Free energy of the repulsive lattice gas on the square lattice with two types of bond

The infinite square lattice has sites A and B in each cell (x,y). With a bare letter meaning cell 0, the bonds of type 1 are the translates of A–A(0,1), A–B and A–B(−1,0); those of type 2 are the translates of B–B(0,1). Each site holds n = 0 or 1 particles. The Boltzmann weight has a factor (1/6)^(nᵢnⱼ) for each bond of type 1, (7/8)^(nᵢnⱼ) for each bond of type 2 and (2/3)^nᵢ for each site. Z sums these weights on a box of N sites with free boundaries. Bound p = lim (ln Z)/N, which is −βf per site.

Bounds are rounded outwards (lower ones down, upper ones up). Gaps and percentages come from the printed numbers.

Give the states 0, 1 independent probabilities (7/8, 1/8) on A; (5/7, 2/7) on B. By Gibbs–Bogoliubov, p is at least any state's entropy plus its mean log weight, here 0.4875 + 0.0435 ln(1/6) + (2/49) ln(7/8) + (23/112) ln(2/3), so p ≥ 0.3208.

Order the sites by y, then x, then letter, and write the weight as a product of one factor W per site, which depends on that site and on a few earlier ones, its shield. Summing over the last site turns its W into a number R(shield), and so on backwards, so each site multiplies Z by between min R and max R. Moving a positive factor from some sites in one W to their translates in another leaves p unchanged, and can make R more even. Each site is numbered 0, and its shield 1, 2, … is the first k of its list.
A: B(−1,0), A(0,−1), A(1,−1), B(0,−1), A(−1,0), A(2,−1), B(1,−1), A(−2,0), B(−2,0), A(3,−1), B(2,−1)
B: A, B(0,−1), A(1,−1), A(2,−1), B(1,−1), A(3,−1), A(−1,0), B(2,−1), B(−1,0), A(4,−1), A(−2,0)

With nothing moved, only the sites that interact with site 0 matter.
A: W = (1/6)^(n₀n₁ + n₀n₂) · (2/3)^n₀, so R(00) = 1 + 2/3 = 5/3, R(01) = R(10) = 1 + 1/9 = 10/9, R(11) = 1 + 1/54 = 55/54.
B: W = (1/6)^(n₀n₁) · (7/8)^(n₀n₂) · (2/3)^n₀, so R(00) = 1 + 2/3 = 5/3, R(01) = 1 + 7/12 = 19/12, R(10) = 1 + 1/9 = 10/9, R(11) = 1 + 7/72 = 79/72.
Hence 55/54 × 79/72 ≤ e^(2p) ≤ 5/3 × 5/3, and 0.055 ≤ p ≤ 0.511.

At k = 2, move factors from 2 of A to 0 of A; 1 of A to 0 of B; 1 of B to 0 of A and 2 of B to 0 of B.
A: W = (1/6)^(n₀n₁ + n₀n₂) · (2/3)^n₀ · (11/13)^(n₀ − n₁ − n₂) · (5/7)^n₀, so R(00) = 1 + 0.403 = 1.403, R(01) = R(10) = 1.182 + 0.079 = 1.261, R(11) = 1.3967 + 0.0156 ≈ 1.412.
B: W = (1/6)^(n₀n₁) · (7/8)^(n₀n₂) · (2/3)^n₀ · (11/13)^n₀ · (7/5)^n₁ · (32/33)^(n₀ − n₂), so R(00) = 1 + 0.547 = 1.547, R(01) = 1.031 + 0.494 = 1.525, R(10) = 1.400 + 0.128 = 1.528, R(11) = 1.444 + 0.115 = 1.559.
Hence, rounding outwards, 1.261 × 1.524 ≤ e^(2p) ≤ 1.413 × 1.559, and 0.326 ≤ p ≤ 0.395.

At k = 3, move factors from 2 of A to 0 of A; 1 of A to 0 of B; 1 of B to 0 of A; 3 of B to 0 of A; 2 of B to 0 of B and 1,2 of A to 0,3 of B.
A: W = (1/6)^(n₀n₁ + n₀n₂) · (2/3)^n₀ · (27/35)^(n₀ − n₁ − n₂) · (38/53)^n₀ · (34/33)^n₀ · (30/37)^(n₁n₂), so R(000) = R(001) = 1 + 0.380 = 1.380, R(110) = R(111) = 1.3625 + 0.0144 ≈ 1.377, and otherwise R = 1.378.
B: W = (1/6)^(n₀n₁) · (7/8)^(n₀n₂) · (2/3)^n₀ · (27/35)^n₀ · (53/38)^n₁ · (33/34)^n₃ · (23/24)^(n₀ − n₂) · (37/30)^(n₀n₃), so R(000) = 1.493, R(001) = 0.971 + 0.590 = 1.561, R(010) = 1.493, R(011) = 1.551, R(100) = 1.509, R(101) = 1.354 + 0.137 = 1.491, R(110) = 1.560, R(111) = 1.538.
Hence, rounding outwards, 1.376 × 1.490 ≤ e^(2p) ≤ 1.380 × 1.561, and 0.358 ≤ p ≤ 0.384.

Next, arbitrary moved factors are optimized for each side separately, the lower one by a local search. The upper bound is then the Markov entropy decomposition, which replaces the entropy per site by that of a site given its shield. Gaps are relative to Δ = p + 0.1982, the gain over uniformly random states, which is 0.565 at the midpoint of the best bounds.
k | shield states | p ≥ | p ≤ | gap/Δ | time
2 | 8 | 0.359 | 0.387 | 5.0% | 0.2 s
3 | 16 | 0.3647 | 0.3693 | 0.81% | 0.2 s
4 | 32 | 0.3654 | 0.3674 | 0.35% | 0.2 s
5 | 64 | 0.36607 | 0.36651 | 0.078% | 0.2 s
7 | 256 | 0.36628 | 0.36640 | 0.021% | 0.4 s
9 | 1,024 | 0.366322 | 0.366345 | 0.0041% | 3 s
11 | 4,096 | 0.3663331 | 0.3663394 | 0.0011% | 38 s

Adding A(1,−1) for A and A(1,−1) for B at k = 3 divides the gap by 6.1, while adding B(0,−1) for A and A(2,−1) for B at k = 4 removes 57% of it. The Bethe approximation, 0.36607, lies 0.047% of Δ below the best lower bound. At k = 7, the upper bound is 0.511 with nothing moved, 0.3863 with one-site factors, 0.36657 with pairs and 0.36640 with triples, as with all factors.

The local distribution that attains the k = 11 upper bound has, uncertified, ⟨nᵢnⱼ⟩ = 0.012 on type 1, ⟨nᵢnⱼ⟩ = 0.071 on type 2 and ⟨nᵢ⟩ = 0.236, against 0.029, 0.082 and 0.205 in the product state. With the weight (2/3)^(nᵢ) changed to w^(nᵢ), w = 400/603 gives p ≤ 0.3651632 and w = 67/100 gives p ≤ 0.3675182. As p is convex in ln w, with slope ⟨nᵢ⟩, chords to p ≥ 0.3663331 prove 0.2345 ≤ ⟨nᵢ⟩ ≤ 0.2377, averaged over sites.